Temple and Schur bounds for Cu₄ as a butterfly

All 4 sites are Cu²⁺ (s = 1/2). H = Σ J Sᵢ·Sⱼ over 5 bonds (model values, cm⁻¹):
J = 60 on 1–4, 2–4
J = 45 on 2–3
J = 40 on 1–3
J = 20 on 1–2
Bound E(S), the lowest energy of total spin S, and find the ground state's spin.

Bounds are rounded outwards (lower ones down, upper ones up), and the squared elements w and the terms of Schur's sum are rounded up. Errors and differences come from the printed numbers.

With S(…) summing spins, H is H₀ = 20 S₁·S₂ + 45 S(1,2)·S(3,4) plus V = −5 S₁·S₃ + 15 S₁·S₄ + 15 S₂·S₄. If S(1,2) and S(3,4) have spins a and b, H₀ has Kambe's levels ε = −12.5 a(a+1) − 22.5 b(b+1) + 22.5 S(S+1) − 15. Piece by piece,
  15 S₄·S(1,2) ≥ −15×(1/2)×(1 + 1) = −15
  −5 S₁·S₃ ≥ −5×(1/2)×(1/2) = −1.25
So V ≥ −15 − 1.25 = −16.25.

By Weyl, a sector's nth level is at least its nth ε − 16.25; ρ is this bound for n = 2. Its first Kambe state has ⟨H⟩ = η ≥ E, where each bond of V adds J × projection factors × the dot product of the groups it joins. V's squared elements w to other states follow from 6j symbols, and only nonzero ones are listed. Temple gives E ≥ η − Σw/(ρ − η) if η < ρ. The Schur complement gives E ≥ L if L < ρ and Σ w/(ε − 16.25 − L) ≤ η − L.

S = 1, 3 multiplets: (a, b) = (1, 1) at ε = −40, (0, 1) at −15, (1, 0) at 5.
  η = −40 − 5×(1/2)×(1/2)×(−1) + 15×(1/2)×(1/2)×(−1) + 15×(1/2)×(1/2)×(−1) = −46.25, and ρ = −31.25.
  To (0, 1) at −15: w = (−5 + 15 − 15)²×1/8 = 3.125
  To (1, 0) at 5: w = (−5 − 15 − 15)²×1/8 < 153.2
  Temple: E ≥ −46.25 − 156.325/15 ≥ −56.68, worse than Weyl's −56.25.
  Schur: L = −50.34 works, as 3.125/19.09 + 153.2/39.09 ≤ 0.164 + 3.92 = 4.084 ≤ 4.09.

S = 0, 2 multiplets: (a, b) = (1, 1) at ε = −85, (0, 0) at −15.
  η = −85 − 5×(1/2)×(1/2)×(−2) + 15×(1/2)×(1/2)×(−2) + 15×(1/2)×(1/2)×(−2) = −97.5, and ρ = −31.25.
  To (0, 0) at −15: w = (−5 − 15 + 15)²×3/16 = 4.6875
  Temple: E ≥ −97.5 − 4.6875/66.25 ≥ −97.58.
  Schur: L = −97.58 works, as 4.6875/66.33 ≤ 0.071 ≤ 0.08.

Diagonalization certifies −49.143 ≤ E(1) ≤ −49.142. Errors from that upper end, relative to η − E ≈ −46.25 + 49.142 = 2.892, with Schur and Ritz keeping the lowest Kambe states exactly:
  Weyl: ≥ −56.25 (246%)
  Temple: ≥ −56.68 (261%)
  1 state: ≥ −50.34 (41%), ≤ −46.25 (100%)
  2 states: ≥ −50.24 (38%), ≤ −46.34 (96.9%)
Second-order perturbation theory, −46.25 − 3.125/25 − 153.2/45 ≈ −49.78, is too low by 22% of η − E.

For other spins Weyl gives E(2) ≥ 33.75 from (1, 1). So S = 0 is lowest, by between −49.143 + 97.5 = 48.357 and −49.142 + 97.58 = 48.438 cm⁻¹.